Ternary alloy on the hexagonal lattice of chains: how to share the energy among clusters

The infinite hexagonal lattice of chains consists of the integer points (x, y, z), with metric R² = 3x² + 3xy + 3y² + 2z². Each site holds an atom X, Y or Z. An X or Y has the energy −μ, and a pair of them has V, labelled by its symmetry class and species. Z has no energy.

class | R² | example | pairs per site
1 | 2 | (0,0,0) to (0,0,1) | 1
2 | 3 | (0,0,0) to (1,0,0) | 3

Bound the ground-state energy per site, E₀, for (V₁_XX, V₁_YY, V₁_XY, V₂_XX, V₂_YY, V₂_XY, μ_X, μ_Y) = (−4, 2, 1, 3, 1, 1, 6, 8), (5, 2, 2, 3, 1, 2, 8, 6) and (6, 2, 1, 5, 2, 1, 10, 10).

With θ and P the fractions of sites and of ordered pairs that hold those species, the energy per site is E = V₁_XX P₁_XX + V₁_YY P₁_YY + 2V₁_XY P₁_XY + 3V₂_XX P₂_XX + 3V₂_YY P₂_YY + 6V₂_XY P₂_XY − μ_X θ_X − μ_Y θ_Y. If a cluster's energy ε averages to E over its symmetry images, then E₀ ≥ min ε. Equal shares divide each coefficient by the number of such terms in the cluster. Optimized shares, from a linear program, move weight between terms that are congruent under the lattice's symmetries. Consistent marginals also allow differences of congruent products that are not in H, which average to zero too. Every bound is checked exactly on all states. The clusters need not be nested, and a site's letter also stands for its value.

sites | cluster | terms in θ_X, θ_Y, P₁_XX, P₁_YY, P₁_XY, P₂_XX, P₂_YY, P₂_XY | states up to symmetry
4 | a (0,0,0), b (1,0,0), c (0,0,1), d (1,0,1) | 4, 4, 2, 2, 4, 2, 2, 4 | 27
6 | a (0,0,0), b (1,0,0), c (0,1,0), d (0,0,1), e (1,0,1), f (0,1,1) | 6, 6, 3, 3, 6, 6, 6, 12 | 92
8 | a (0,0,0), b (1,0,0), c (0,1,0), d (1,1,0), e (0,0,1), f (1,0,1), g (0,1,1), k (1,1,1) | 8, 8, 4, 4, 8, 10, 10, 20 | 1053

The 4-site cluster can be checked by hand. The table below lists its states up to symmetry, with their sums of the terms in θ_X, θ_Y, P₁_XX, P₁_YY, P₁_XY, P₂_XX, P₂_YY, P₂_XY, and their energies.
For (−4, 2, 1, 3, 1, 1, 6, 8), equal shares for (θ_X, θ_Y, P₁_XX, P₁_YY, P₁_XY, P₂_XX, P₂_YY, P₂_XY) are (−3/2, −2, −2, 1, 1/2, 9/2, 3/2, 3/2), which gives ε₁ ≥ −11/2.
For (5, 2, 2, 3, 1, 2, 8, 6), equal shares are (−2, −3/2, 5/2, 1, 1, 9/2, 3/2, 3), which gives ε₂ ≥ −4.
For (6, 2, 1, 5, 2, 1, 10, 10), equal shares are (−5/2, −5/2, 3, 1, 1/2, 15/2, 3, 3/2), which gives ε₃ ≥ −6.

abcd | sums of its terms | 2ε₁ | 2ε₂ | 2ε₃
ZZZZ | 0, 0, 0, 0, 0, 0, 0, 0 | 0 | 0 | 0
ZZZX | 1, 0, 0, 0, 0, 0, 0, 0 | −3 | −4 | −5
ZZZY | 0, 1, 0, 0, 0, 0, 0, 0 | −4 | −3 | −5
ZZXX | 2, 0, 0, 0, 0, 1, 0, 0 | 3 | 1 | 5
ZZXY | 1, 1, 0, 0, 0, 0, 0, 1 | −4 | −1 | −7
ZZYY | 0, 2, 0, 0, 0, 0, 1, 0 | −5 | −3 | −4
ZXZX | 2, 0, 1, 0, 0, 0, 0, 0 | −10 | −3 | −4
ZXZY | 1, 1, 0, 0, 1, 0, 0, 0 | −6 | −5 | −9
ZXXZ | 2, 0, 0, 0, 0, 0, 0, 0 | −6 | −8 | −10
ZXXX | 3, 0, 1, 0, 0, 1, 0, 0 | −4 | 2 | 6
ZXXY | 2, 1, 0, 0, 1, 0, 0, 1 | −6 | −3 | −11
ZXYZ | 1, 1, 0, 0, 0, 0, 0, 0 | −7 | −7 | −10
ZXYX | 2, 1, 1, 0, 0, 0, 0, 1 | −11 | 0 | −6
ZXYY | 1, 2, 0, 0, 1, 0, 1, 0 | −7 | −5 | −8
ZYZY | 0, 2, 0, 1, 0, 0, 0, 0 | −6 | −4 | −8
ZYXX | 2, 1, 0, 0, 1, 1, 0, 0 | 0 | 0 | 1
ZYXY | 1, 2, 0, 1, 0, 0, 0, 1 | −6 | −2 | −10
ZYYZ | 0, 2, 0, 0, 0, 0, 0, 0 | −8 | −6 | −10
ZYYX | 1, 2, 0, 0, 1, 0, 0, 1 | −7 | −2 | −11
ZYYY | 0, 3, 0, 1, 0, 0, 1, 0 | −7 | −4 | −7
XXXX | 4, 0, 2, 0, 0, 2, 0, 0 | −2 | 12 | 22
XXXY | 3, 1, 1, 0, 1, 1, 0, 1 | −4 | 7 | 5
XXYY | 2, 2, 0, 0, 2, 1, 1, 0 | 0 | 2 | 3
XYXY | 2, 2, 1, 1, 0, 0, 0, 2 | −10 | 5 | −6
XYYX | 2, 2, 0, 0, 2, 0, 0, 2 | −6 | 2 | −12
XYYY | 1, 3, 0, 1, 1, 0, 1, 1 | −6 | 0 | −8
YYYY | 0, 4, 0, 2, 0, 0, 2, 0 | −6 | −2 | −4

For (−4, 2, 1, 3, 1, 1, 6, 8), take species Y where 2x − 2y + 3z ≡ 0, 1 mod 6; species X for 2, 5; otherwise species Z (6-site cell). Its moments (θ_X, θ_Y, P₁_XX, P₁_YY, P₁_XY, P₂_XX, P₂_YY, P₂_XY) are (1/3, 1/3, 1/3, 0, 0, 0, 0, 1/6), so E₀ ≤ −5. The table gives a lowest state of each cluster under equal shares, and its lower bounds. Gaps, in brackets, are relative to the ordering energy (a uniformly random configuration’s energy minus this one’s), −8/3 + 5 = 7/3. Consistent marginals gain nothing over optimized shares on these clusters. An entry “same” repeats the bound to its left.

sites | lowest state | equal | optimized
4 | ZXYX | −11/2 (21%) | same
6 | ZXYYXZ | −5 | same
8 | XZYXXYZX | −29/5 (34%) | −5

So E₀ = −5. On 8 sites equal shares pick XZYXXYZX, which, averaged over the cluster's symmetries, gives ⟨bˣ⟩ = 0 but ⟨aˣ⟩ = 1 (aˣ is 1 if a holds X, and otherwise 0), although these are congruent.

For (5, 2, 2, 3, 1, 2, 8, 6), take species X where 2x − 2y + 3z ≡ 0 mod 6; species Y for 1, 5; otherwise species Z (6-site cell). Its moments are (1/6, 1/3, 0, 0, 0, 0, 1/6, 0), so E₀ ≤ −17/6. Gaps, in brackets, are relative to the ordering energy, −7/9 + 17/6 = 37/18. Consistent marginals gain nothing over optimized shares on these clusters.

sites | lowest state | equal | optimized
4 | ZXXZ | −4 (57%) | same
6 | ZZXYYZ | −17/6 | same
8 | ZYYZXZZX | −16/5 (18%) | −17/6

So E₀ = −17/6.

For (6, 2, 1, 5, 2, 1, 10, 10), take species Y where x − y − z ≡ 0 mod 3; species X for 2; otherwise species Z (3-site cell). Its moments are (1/3, 1/3, 0, 0, 1/6, 0, 0, 1/6), so E₀ ≤ −16/3. Gaps, in brackets, are relative to the ordering energy, −23/9 + 16/3 = 25/9. Consistent marginals gain nothing over optimized shares on these clusters.

sites | lowest state | equal | optimized
4 | XYYX | −6 (24%) | same
6 | ZXYXYZ | −16/3 | same
8 | XZYXYXZY | −29/5 (17%) | −16/3

So E₀ = −16/3. On 8 sites equal shares pick XZYXYXZY, which gives ⟨bʸcˣ⟩ = 0 but ⟨aʸbˣ⟩ = 1/4.

The linear programs for the two largest clusters took 0.04 s on 6 sites and 0.5 s on 8 sites.